Josephson array at offset charge 2/5 on the kagome bilayer: moment bootstrap

On the infinite kagome bilayer (one layer directly above the other), each site has a phase θ and an integer charge n = −i∂/∂θ. A site has 4 in-plane bonds and 1 interlayer bond. With ν = n − 2/5 and θ_ij = θ_i − θ_j,
H = ½ Σ ν_i² − 0.1 Σ_in-plane cos θ_ij − 0.1 Σ_interlayer cos θ_ij.
Bound the ground-state energy per site, e.

Bounds and proved ranges are rounded outwards (lower ends down, upper ends up). Gaps come from the rounded bounds.

A first lower bound is an uncertainty relation. Let C + iS = 0.1 Σ_in-plane exp i(θ − θ_j) + 0.1 exp i(θ − θ_interlayer) around a site, so that C² + S² ≤ 1/4. For A = ν − i(3/4)S, A†A ≥ 0 reads ν² ≥ ¾C − (9/16)S². A site's energy is at least ½ν² − ½C ≥ (9/32)C² − (1/8)C − 9/128, so e ≥ −97/1152. Using instead ν² ≥ 0.16 and C ≤ 1/2 gives −0.17.

Trial states give the upper bounds 0.0417 from a mean-field product with ⟨n⟩ = 0.32 and |⟨exp iθ⟩| = 0.59; 0.0394 from a product of clusters of 3 sites.

The bootstrap works with the moments of a large periodic lattice's ground state, which stays a ground state when averaged over the space group, complex conjugation and the global phase. Let 1 be a neighbour of site 0 across an in-plane bond and 2 be a neighbour across an interlayer bond, with a prime for another such neighbour, and average over the choices. Products are Weyl-ordered. Then
e = ½⟨ν²⟩ − 0.2⟨cos(θ₀ − θ₁)⟩ − 0.05⟨cos(θ₀ − θ₂)⟩.
Minimizing this under constraints that the ground state obeys gives a lower bound. For any operators O, the matrix ⟨O†O′⟩ is positive (positivity), and ⟨[H, O]⟩ = 0 (stationarity). As no O can lower the energy, the matrix G(O, O′) = ½⟨O†[H, O′] + O′†[H, O]⟩ is positive too (stability). For example,
⟨[H, ν₀ exp i(θ₀ − θ₁)]⟩ = −0.05 − 0.15⟨cos(θ₁ − θ₁′)⟩ − 0.05⟨cos(θ₁ − θ₂)⟩ − ⟨ν₀ν₁ cos(θ₀ − θ₁)⟩ + ⟨ν₀² cos(θ₀ − θ₁)⟩ + 0.05⟨cos(2θ₀ − 2θ₁)⟩ + 0.15⟨cos(2θ₀ − θ₁ − θ₁′)⟩ + 0.05⟨cos(2θ₀ − θ₁ − θ₂)⟩ = 0
⟨[H, ν₀ exp i(θ₀ − θ₂)]⟩ = −0.05 − 0.2⟨cos(θ₁ − θ₂)⟩ − ⟨ν₀ν₂ cos(θ₀ − θ₂)⟩ + ⟨ν₀² cos(θ₀ − θ₂)⟩ + 0.05⟨cos(2θ₀ − 2θ₂)⟩ + 0.2⟨cos(2θ₀ − θ₁ − θ₂)⟩ = 0
G(exp(iθ), exp(iθ)) = 1/2 + ⟨ν⟩
G(exp(−iθ), exp(−iθ)) = 1/2 − ⟨ν⟩
G(exp i(θ₀ − θ₁), exp i(θ₀ − θ₁)) = 1

The first rung is positivity for the operators 1, ν₀, and ν_j and exp ±iθ_0j for the 5 neighbours j of site 0. Later rungs add stationarity and stability, which grow with the moments in use, and these groups of operators (not counting any that the first rung has):
phases (18 operators): exp iθ within two steps
far (48 operators): ν and exp iθ_ij on bonds with an end within one step
two-step (44 operators): exp iθ_ik for two-step paths ijk that contain site 0
doubles (70 operators): exp 2iθ_ij on bonds at site 0, and exp ±i(θ_ji + θ_jk) for paths ijk that contain site 0
kicks (64 operators): exp iθ_i times 1, ν_i, ν_j or exp iθ_ij, and adjoints, on the same bonds
currents (20 operators): ν_i exp ±iθ_ij there
integers: ⟨O†N(N − 1)O′⟩ is positive for phase factors O, as N = n₀ or n₀ + n_j is a whole number
Each dual certificate is checked in interval arithmetic. Its residual is controlled by a priori bounds from ⟨ν²⟩ ≤ 0.67, which holds because e is at most the energy of n = 0.

Each row keeps the earlier constraints. Where there was a choice, the first column shows the gap that each candidate would leave, and the best was taken. Gaps to 0.0394 are relative to the best trial state's gain over the state n = 0, which is 0.08 − 0.0394 = 0.0406.
gap if added | added | moments | largest matrix | e ≥ | gap | seconds (other candidates excluded)
– | first rung | 25 | 17 | −0.0551 | 233% | 0.02
phases 233%, far 223%, two-step 201%, doubles 184%, kicks 164%, currents 164%, integers 165%, stationarity 233%, stability 233% | kicks | 93 | 32 | −0.0271 | 164% | 0.06
phases 164%, far 164%, two-step 162%, doubles 164%, currents 164%, integers 68%, stationarity 161%, stability 164% | integers | 182 | 32 | 0.0117 | 68% | 0.1
phases 68%, far 68%, two-step 68%, doubles 68%, currents 59%, stationarity 62%, stability 68% | currents | 186 | 37 | 0.0153 | 59% | 0.2
phases 59%, far 51%, two-step 44%, doubles 55%, stationarity 58%, stability 59% | two-step | 788 | 81 | 0.0214 | 44% | 1
phases 44%, far 43%, doubles 43%, stationarity 44%, stability 44% | doubles | 1309 | 151 | 0.0220 | 43% | 5
phases 43%, far 41%, stationarity 41%, stability 43% | far | 1724 | 195 | 0.0227 | 41% | 7
phases 41%, stationarity 39%, stability 41% | stationarity | 1724 | 195 | 0.0236 | 39% | 10
phases 39%, stability 39% | phases | 1724 | 195 | 0.0236 | 39% | 9
– | stability | 2012 | 195 | 0.0236 | 39% | 13
The last rung has 79 stationarity equations. Its gap is 142% without integers, 55% without currents, 44% without two-step, 42% without doubles, 41% without far, 41% without stationarity and still 39% without any one of stability, kicks or phases.

Some optimal moments of the first and last rungs follow. They are uncertified, and quantities at an optimum use their unrounded values. Extremizing a moment on the last rung, with the energy held below the best trial state's, proves a range for it. A dash marks a first-rung moment that isn't in e, or a range that wasn't calculated.
moment | first rung | last rung | proved range
⟨ν⟩ | – | −0.08 | −0.29 to 0.16
⟨ν²⟩ | 0.09 | 0.26 | 0.20 to 0.32
⟨cos(θ₀ − θ₁)⟩ | 0.39 | 0.42 | 0.24 to 0.49
⟨cos(θ₀ − θ₂)⟩ | 0.418 | 0.419 | –
⟨ν₀ν₁⟩ | – | −0.029 | –
⟨cos(2θ₀ − 2θ₁)⟩ | – | 0.017 | –
The mean charge ⟨n⟩ = ⟨ν⟩ + 2/5 is strictly between 0 and 1, which excludes a Mott insulator of integer filling. In all, 0.0236 ≤ e ≤ 0.0394.

With kicks, integers, currents, two-step and doubles added, at other Josephson couplings:
factor | e ≥ | trial state's e | ⟨ν⟩
1/4 | 0.079144 | 0.079222 | −0.4001 to −0.3929
1/2 | 0.0684 | 0.0758 | −0.40 to −0.01
2 | −0.102 | −0.070 | −0.29 to 0.26
4 | −0.406 | −0.346 | −0.35 to 0.35